Deep tunnelling of CD₃ in 1-methylcyclohexene

The CD₃ group of 1-methylcyclohexene (SMILES CC1=CCCCC1), in one puckered conformation, turns about its C–C bond. In cm⁻¹, on 2π-periodic functions,

H = −2.8 d²/dφ² + V, V = 809(1 − cos 3φ)/2 − 56(1 − cos 6φ)/2.

V was fitted to MP2/def2-TZVP energies along a relaxed scan, and F = 2.8 comes from the reduced moment of inertia; the rounded numbers define H.

The ground state, of energy E₀, has period 2π/3. The lowest level whose state gains a phase exp(2πi/3) over that angle lies higher by δ. Bound δ without subtracting two energies. All claims are about this model, not about experiment.

Bounds on E₀, δ and the integrals M and R are rounded outwards (lower ones down, upper ones up), but the tabulated q± and ψ± to the nearest. Ratios, percentages and bounds on δ come from the printed numbers.

Put θ = 3φ, let ψ be the ground state, and write M = ∫ψ² dθ and R = ∫ψ⁻² dθ over one period. Write the other state as fψ, with f(θ + 2π) = exp(2πi/3)f(θ). Then δ = min 25.2∫ψ²|f′|²/∫ψ²|f|². Over any period f changes by √3|f|, so by Cauchy–Schwarz 3|f|² ≤ R∫ψ²|f′|², and δ ≥ 75.6/(MR). Since 4·56 < 809, V rises all the way from θ = 0 to π, and ψ falls. Now try f = 1 + (exp(2πi/3) − 1)t, with t(θ) = R⁻¹∫₀^θ ψ⁻². It has |f|² = 1 − 3t(1 − t), and ψ²t ≤ θ/R up to π, so ∫ψ²|f|² ≥ M − 3π²/R and δ ≤ 75.6/(MR − 3π²).

A rough E₀ is enough. With c = cos θ, exp(2.33c) has local energy 211.6917 − 345.784c + 192.8083c² ≥ 56.6, which is Barta's lower bound. The state cos^10(θ/2) has ⟨c⟩ = 10/11 and energy 25.2·10²/76 + 809/22 − 56·21/(11·12) ≈ 33.16 + 36.77 − 8.91. So 56.6 ≤ E₀ ≤ 61.1.

Start at the barrier top with ψ = 1, ψ′ = 0, and follow ψ″ = qψ, q = (V − E₀)/25.2, into the well. By Sturm's comparison a larger q makes ψ larger. On 8 steps of 22.5°, use q₊ = (max V − 56.6)/25.2 or q₋ = (min V − 61.1)/25.2, with values of ψ± at each step's end:

θ | V | q₋ | q₊ | ψ₋ | ψ₊
180° to 157.5° | 809.0 to 770.0 | 28.13 | 29.86 | 4.08 | 4.33
157.5° to 135° | 770.0 to 662.5 | 23.87 | 28.31 | 28.5 | 35.0
135° to 112.5° | 662.5 to 511.5 | 17.87 | 24.04 | 161 | 250
112.5° to 90° | 511.5 to 348.5 | 11.40 | 18.05 | 680 | 1430
90° to 67.5° | 348.5 to 201.9 | 5.588 | 11.58 | 2050 | 6070
67.5° to 45° | 201.9 to 90.5 | 1.166 | 5.766 | 4310 | 18500
45° to 22.5° | 90.5 to 22.6 | −1.528 | 1.344 | 6290 | 39500
22.5° to 0° | 22.6 to 0.0 | −2.425 | −1.350 | held | 59000

The first entries are cosh(5.304π/8) and cosh(5.464π/8). ψ₋ is held constant from the step on which it would turn down, since the true ψ keeps rising. Integrating exactly, M ≤ 2∫ψ₊² ≤ 2.79×10⁹ and R ≤ 2∫ψ₋⁻² ≤ 0.378, which already proves δ ≥ 7.16×10⁻⁸ cm⁻¹. The table refines the steps, and its starred rows use 60.712 ≤ E₀ ≤ 60.714, from 11 plane waves and a Schur complement.

steps | M | R | δ | upper/lower | time
8 | [6.37×10⁷, 2.79×10⁹] | [0.366, 0.378] | [7.16×10⁻⁸, 3.25×10⁻⁶] | 45 | 1 ms
20 | [2.05×10⁸, 1.01×10⁹] | [0.3665, 0.3700] | [2.02×10⁻⁷, 1.01×10⁻⁶] | 5.0 | 2 ms
100 | [3.69×10⁸, 5.72×10⁸] | [0.3669, 0.3685] | [3.58×10⁻⁷, 5.59×10⁻⁷] | 1.56 | 6 ms
500 | [4.15×10⁸, 5.11×10⁸] | [0.3670, 0.3683] | [4.01×10⁻⁷, 4.97×10⁻⁷] | 1.24 | 30 ms
2500 | [4.25×10⁸, 4.99×10⁸] | [0.3670, 0.3683] | [4.11×10⁻⁷, 4.85×10⁻⁷] | 1.18 | 200 ms
2500* | [4.304×10⁸, 4.356×10⁸] | [0.368102, 0.368119] | [4.714×10⁻⁷, 4.772×10⁻⁷] | 1.012 | 200 ms
20000* | [4.3265×10⁸, 4.3331×10⁸] | [0.3681094, 0.3681119] | [4.7396×10⁻⁷, 4.7469×10⁻⁷] | 1.0015 | 1.4 s

At 2500 steps the rough E₀ accounts for 93% of ln(upper/lower). In the end E₀ is known to 0.002 cm⁻¹ and δ to 7.3×10⁻¹⁰, or 0.15% of itself; subtraction would need both levels to 12 digits (uncertified, it gives 4.7432×10⁻⁷). Half a tunnelling period of the CD₃ group in 1-methylcyclohexene is about 3.5×10⁻⁵ s. Mathieu's deep-well formula 151.2·√(2/π)·s^(3/4)·exp(−4√s), with s = 809/25.2 ≈ 32.1032 and the term −56(1 − cos 6φ)/2 ignored, gives 2.34×10⁻⁷, or 0.494 times the lower bound.

Gaps and ratios use the printed bounds unless stated. Intermediate decimals and uncertified values are each rounded from full precision. The final bounds are the row with 20000 steps, and the worked staircase is the first row.